An acceptor in a spherical valence band without spin–orbit coupling under uniaxial strain

The Luttinger parameters are γ₁ = 1 and γ₂ = γ₃ = 0.3. With spin-1 matrices J, in effective atomic units, H = 1.1p² − 0.9(p·J)² − 0.25J_z² − 1/r. Enclose E, the lowest level with F_z = L_z + J_z = 1 and even parity, in the 3D continuum.

Bounds are rounded outwards (lower ones down, upper ones up). Gaps and percentages come from the printed numbers.

The bands' inverse masses are 0.4 and 2.2. At p = 0 the states J_z = 1, 0, −1 have energies −0.25, 0 and −0.25, so the lowest edge is E₀ = −0.25. The kinetic energy is ½p·Gp for a 9×9 matrix G, whose symmetric choice has eigenvalues −0.5 (×3), 1.3 (×5) and 4. The momenta commute, so 0.9iε_abc J_c can be added to G_ab for free, which makes them 0.4 (×8) and 5.8.

The kinetic energy is at least 0.2p², and the sector's lowest Coulomb level has n = 1, so E ≥ −1/(2·0.4·1²) − 0.25 ≥ −1.5000. From above, the trial function e^(−λr) with nℓ, m, spin = 1s, 0, 1 has ⟨H⟩ = 0.5λ² − λ − 0.25, and λ = 1 gives E ≤ −0.75.

To prove E ≥ ε, show that H − ε has no negative eigenvalue. For a share t of the kinetic energy, write H − ε = [t(p² + λ²)/2 − 1/r] + W. The bracket is diagonal in the Sturmians, which are Coulomb functions with the common exponent λ and ⟨1/r⟩ = 1. Its entries are tλn − 1, with n = radial nodes + ℓ + 1, so only the first few are negative. W is a sum of squares ‖Xψ‖². Projecting each Xψ on a few Sturmians can only lower it, and leaves a finite matrix (Bazley–Fox).

Take t = 0.39, λ = 2.2 and ε = −1.1939, so that W = ½p·(G − 0.39)p + diag(0.0001, 0.2501, 0.0001). Drop the last term, which is positive. Let c₁ to c₁₀ be ψ's coefficients on (nℓ, m, spin) = (1s, 0, 1), (2s, 0, 1), (3s, 0, 1), (3d, 2, −1), (3d, 1, 0), (3d, 0, 1), (4s, 0, 1), (4d, 2, −1), (4d, 1, 0), (4d, 0, 1). The bracket is nonnegative on all others, and on these it gives
  −0.142c₁² + 0.716c₂² + 1.574c₃² + 1.574c₄² + 1.574c₅² + 1.574c₆² + 2.432c₇² + 2.432c₈² + 2.432c₉² + 2.432c₁₀².
Projected on n ≤ 3, the term in p·(G − t)p adds
  0.6039(c₁ + (√2/3)c₂ − (√3/3)c₃ + (120/61)c₄ − (60√2/61)c₅ + (20√6/61)c₆ − (1/3)c₇ + (20√6/61)c₈ − (20√3/61)c₉ + (20/61)c₁₀)²
  + 0.6710(c₂ − (√2/2)c₇ + (60√3/61)c₈ − (30√6/61)c₉ + (30√2/61)c₁₀)²
  + 0.05215(c₄ − 0.5281c₅ + 0.3049c₆ + (√6/6)c₈ − 0.2156c₉ + 0.1245c₁₀)²
  + 0.01813(c₅ − 0.1570c₆ + (√6/6)c₉ − 0.06409c₁₀)²
  + 0.01440(c₆ + (√6/6)c₁₀)²
  + 0.04346(c₈ − 0.5281c₉ + 0.3049c₁₀)²
  + 0.01511(c₉ − 0.1570c₁₀)²
  + 0.01200(c₁₀)².
The sum has the diagonal 0.462, 1.52, 1.78, 3.96, 2.78, 1.98, 2.83, 4.82, 3.63, 2.84. Eliminating c₁₀ down to c₁ gives the pivots 2.84, 3.47, 3.89, 2.59, 1.94, 2.45, 2.71, 1.63, 0.999, 0.025. With no negative pivots, E ≥ −1.1939.

Now every square is projected on n ≤ N + 1 and ℓ ≤ max ℓ + 1. The upper bound is Rayleigh–Ritz's on n ≤ N, with its own λ, and both are checked in interval arithmetic.
N | max ℓ | functions | λ | t | lower | upper | gap/binding | seconds, given λ
1 | 0 | 1 | 2.1 | 0.398 | −1.159 | −0.75 | 0.47 | 0.05
2 | 1 | 2 | 2.1 | 0.398 | −1.139 | −0.75 | 0.45 | 0.05
3 | 2 | 6 | 2.1 | 0.39 | −1.122 | −1.086 | 0.042 | 0.05
5 | 4 | 17 | 2.1 | 0.39 | −1.1153 | −1.1063 | 0.010 | 0.06
7 | 5 | 31 | 2.1 | 0.39 | −1.1132 | −1.1099 | 0.0038 | 0.06
10 | 6 | 64 | 2.1 | 0.39 | −1.11206 | −1.11074 | 0.0015 | 0.07
14 | 7 | 104 | 2.1 | 0.39 | −1.11158 | −1.11113 | 5.2e-4 | 0.09
20 | 8 | 200 | 2.1 | 0.39 | −1.11137 | −1.111208 | 1.9e-4 | 0.2
28 | 10 | 358 | 2.1 | 0.39 | −1.111279 | −1.111221 | 6.7e-5 | 0.3
40 | 13 | 634 | 2.1 | 0.39 | −1.111245 | −1.111224 | 2.4e-5 | 1
The binding energy obeys 0.861224 ≤ E₀ − E ≤ 0.861245, and relative gaps use its lower end. The earlier lower bounds fall short of the best upper one by 45% (heaviest mass) and 9.6% (the worked projection).

Keeping only the lowest angular momenta, at N = 20 and the same λ, with t searched afresh:
max ℓ | its weight in ψ at N = 40 (uncertified) | lower | upper
0 | 0.8565 | −1.123 | −0.74
2 | 0.1433 | −1.11138 | −1.11098
4 | 1.0e-4 | −1.11137 | −1.111208
6 | 8.5e-8 | −1.11137 | −1.111208

The best Ritz function's moments (uncertified), with the first trial's in brackets, are ⟨1/r⟩ ≈ 1.74 (1.00), ⟨r⟩ ≈ 0.921 (1.50), ⟨p²⟩ ≈ 3.90 (1.00), ⟨J_z⟩ ≈ 0.775 (1.00) and ⟨J_z²⟩ ≈ 0.967 (1.00).

Other levels, bounded the same way:
sector | level | lower | upper | level − E ≥ | ≤
F_z = 0, even | 1 | −0.89632 | −0.89623 | 0.21490 | 0.21502
F_z = 1, odd | 1 | −0.51237 | −0.51236 | 0.59885 | 0.59889
F_z = 0, odd | 1 | −0.56252 | −0.56249 | 0.54870 | 0.54876

Varying the coefficient of J_z²:
coefficient of J_z² | E₀ | binding at least | at most
0 | 0 | 0.87086 | 0.87093
−0.125 | −0.125 | 0.86569 | 0.86576
−0.25 | −0.25 | 0.86122 | 0.86125
−0.5 | −0.5 | 0.85382 | 0.85389
−1 | −1 | 0.84304 | 0.84311